Casimir bounds for Fe₈ as a triply bridged double cubane

All 8 sites are Fe³⁺ (s = 5/2). H = Σ J Sᵢ·Sⱼ over 15 bonds (model values, cm⁻¹):
J = 30 on 1–2, 1–3, 1–4, 2–3, 2–4, 2–7, 3–4, 3–6, 4–5, 5–6, 5–7, 5–8, 6–7, 6–8, 7–8
Bound E₀, the lowest of its 1,679,616 energies, by splitting H into solvable pieces.

Bounds are rounded outwards (lower ones down, upper ones up). Gaps, the slack and its shares come from the printed numbers.

If H is a sum of pieces, E₀ is at least the sum of their lowest eigenvalues. S(A) sums the spins on the sites A, so S(A)² = Σ s(s+1) + 2Σ Sᵢ·Sⱼ. Two such spins of sizes a and b, coupled to c (written a ⊗ b → c), have S(A)·S(B) = [c(c+1) − a(a+1) − b(b+1)]/2. Images are under the 12 symmetries generated by (2 3)(6 7), (3 4)(5 6) and (1 8)(2 5)(3 6)(4 7).

Minimizing each bond, E₀ ≥ −15×30×(5/2)×(5/2 + 1) = −3937.5. That would need S₂·S(1,3,4,7) = −4×8.75 = −35, below its minimum −27.5.

A star is a site with some of its neighbours. A linear program shares the couplings among stars:
  15 S₂·S(1,3,4,7) ≥ −15×(5/2)×(10 + 1) = −412.5 [6 images]
  15 S₁·S(2,3,4) ≥ −15×(5/2)×(15/2 + 1) = −318.75; likewise S₈·S(5,6,7)
Pairs in several pieces get their full J: 2×15 = 30 on 1–2, 2–3, 2–7 (and pairs equivalent by symmetry). So E₀ ≥ −6×412.5 − 2×318.75 = −3112.5. No weights do better: ⟨Sᵢ·Sⱼ⟩ = −85/12 on 1–2, 1–3, 1–4, 2–3, 2–4, 3–4, 5–6, 5–7, 5–8, 6–7, 6–8, 7–8; −6.25 on 2–7, 3–6, 4–5 obeys all such inequalities at this energy. But it makes S(1,2,3,4)² = 35 + 2×(−6×85/12) = −50, below its minimum 0.

Adding triangles and tetrahedra:
  15 S(1,2,3,4)² ≥ 0; likewise S(5,6,7,8)²
  30 S₂·S₇ ≥ −30×(5/2)×(5/2 + 1) = −262.5; likewise S₃·S₆ and S₄·S₅
Subtract the squares' s(s+1) terms, 120×8.75 = 1050. So E₀ ≥ −3×262.5 − 1050 = −1837.5. Bicliques such as S(1,2)·S(3,4) gain nothing.

S(A)², S(B)² and S(A)·S(B) commute, so mixed pieces are solvable too, bonded or not:
  11.8 S₂·S(1,3,4,7) + 2.75 S(1,3,4,7)² is least at 5/2 ⊗ 5 → 5/2: 11.8×(−15) + 2.75×30 = −94.5 [6 images]
  −1.9 S₁·S(5,6,7) + 0.55 S(5,6,7)² is least at 5/2 ⊗ 7/2 → 6: −1.9×8.75 + 0.55×15.75 = −7.9625 [2 images]
  −3.6 S₂·S(5,6,8) + 1.8 S(5,6,8)² is least at 5/2 ⊗ 5/2 → 5: −3.6×6.25 + 1.8×8.75 = −6.75 [6 images]
  −3.8 S(2,7)·S(3,6) + 1.6 S(2,7)² + 1.6 S(3,6)² is least at 0 ⊗ 0 → 0: −3.8×0 + 1.6×0 + 1.6×0 = 0 [3 images]
Pairs in several pieces get their full J: 11.8 + 2×5.5 + 2×3.6 = 30 on 1–2; 5.5 − 1.9 − 3.6 = 0 on 1–5; 2×11.8 + 5.5 + 3.6 + 1.1 − 3.8 = 30 on 2–3; 2×5.5 − 2×3.6 − 3.8 = 0 on 2–5; 2×11.8 + 2×3.2 = 30 on 2–7 (and pairs equivalent by symmetry). Subtract the squares' s(s+1) terms, 120.9×8.75 = 1057.875. So E₀ ≥ −6×94.5 − 2×7.9625 − 6×6.75 − 1057.875 = −1681.3.

Any state's mean energy bounds E₀ from above. A collinear state with 2, 3, 5, 8 down frustrates 1–4, 2–3, 5–8, 6–7 and gives −11×187.5 + 4×187.5 = −1312.5. In a coupled state Sᵢ acts as gᵢS(A) (projection theorem), with g = 1 at first. Joining A to B adds the energy K times the product S(A)·S(B), where K = Σ J gᵢgⱼ over the bonds between them:
  Align S(1,6) to 5: g = 1/2.
  Align S(2,5) to 5: g = 1/2.
  Align S(3,8) to 5: g = 1/2.
  Align S(4,7) to 5: g = 1/2.
  S(1,6) with S(3,8), 5 ⊗ 5 → 0: product (0 − 30 − 30)/2 = −30, K = 3×30×(1/2)×(1/2) = 22.5, energy −675.
  S(2,5) with S(4,7), 5 ⊗ 5 → 0: product (0 − 30 − 30)/2 = −30, K = 4×30×(1/2)×(1/2) = 30, energy −900.
So E₀ ≤ −675 − 900 = −1575, with S = 0.

method | certified E₀ | relative gap to −1605.4
15 bonds | ≥ −3937.5 | 145%
+ 74 stars | ≥ −3112.5 | 94%
+ 10 triangles and tetrahedra | ≥ −1837.5 | 14%
+ 9 bicliques | ≥ −1837.5 | 14%
17 pieces as above | ≥ −1681.3 | 4.7%
SDP, ⟨O†O⟩ ≥ 0 for O linear in the spins (6 moments, <0.1 s) | ≥ −1837.6 | 14%
SDP, O quadratic (59 moments, <0.1 s) | ≥ −1645.4 | 2.5%
collinear | ≤ −1312.5 | 18%
coupled | ≤ −1575.0 | 1.9%
matrix-product state (80 multiplets kept, S = 1, 2 s) | ≤ −1605.4 | 0

Uncertified ⟨Sᵢ·Sⱼ⟩, averaged over images, in the matrix-product state (coupled state in brackets): −2.70 (−2.50) on 1–2, −2.45 (−2.50) on 2–3, −7.53 (−7.50) on 2–7. The last split's slack, −1605.4 + 1681.3 = 75.9, divides among its pieces by how far their means in that state (from unrounded correlations) exceed their minima:
piece | mean | minimum | share with images
−3.8 S(2,7)·S(3,6) + 1.6 S(2,7)² + 1.6 S(3,6)² | 10.6 | 0 | 42%
11.8 S₂·S(1,3,4,7) + 2.75 S(1,3,4,7)² | −90.4 | −94.5 | 32%
−3.6 S₂·S(5,6,8) + 1.8 S(5,6,8)² | −4.05 | −6.75 | 21%
−1.9 S₁·S(5,6,7) + 0.55 S(5,6,7)² | −6.3 | −7.9625 | 4%
Rounding makes the shares total 99%.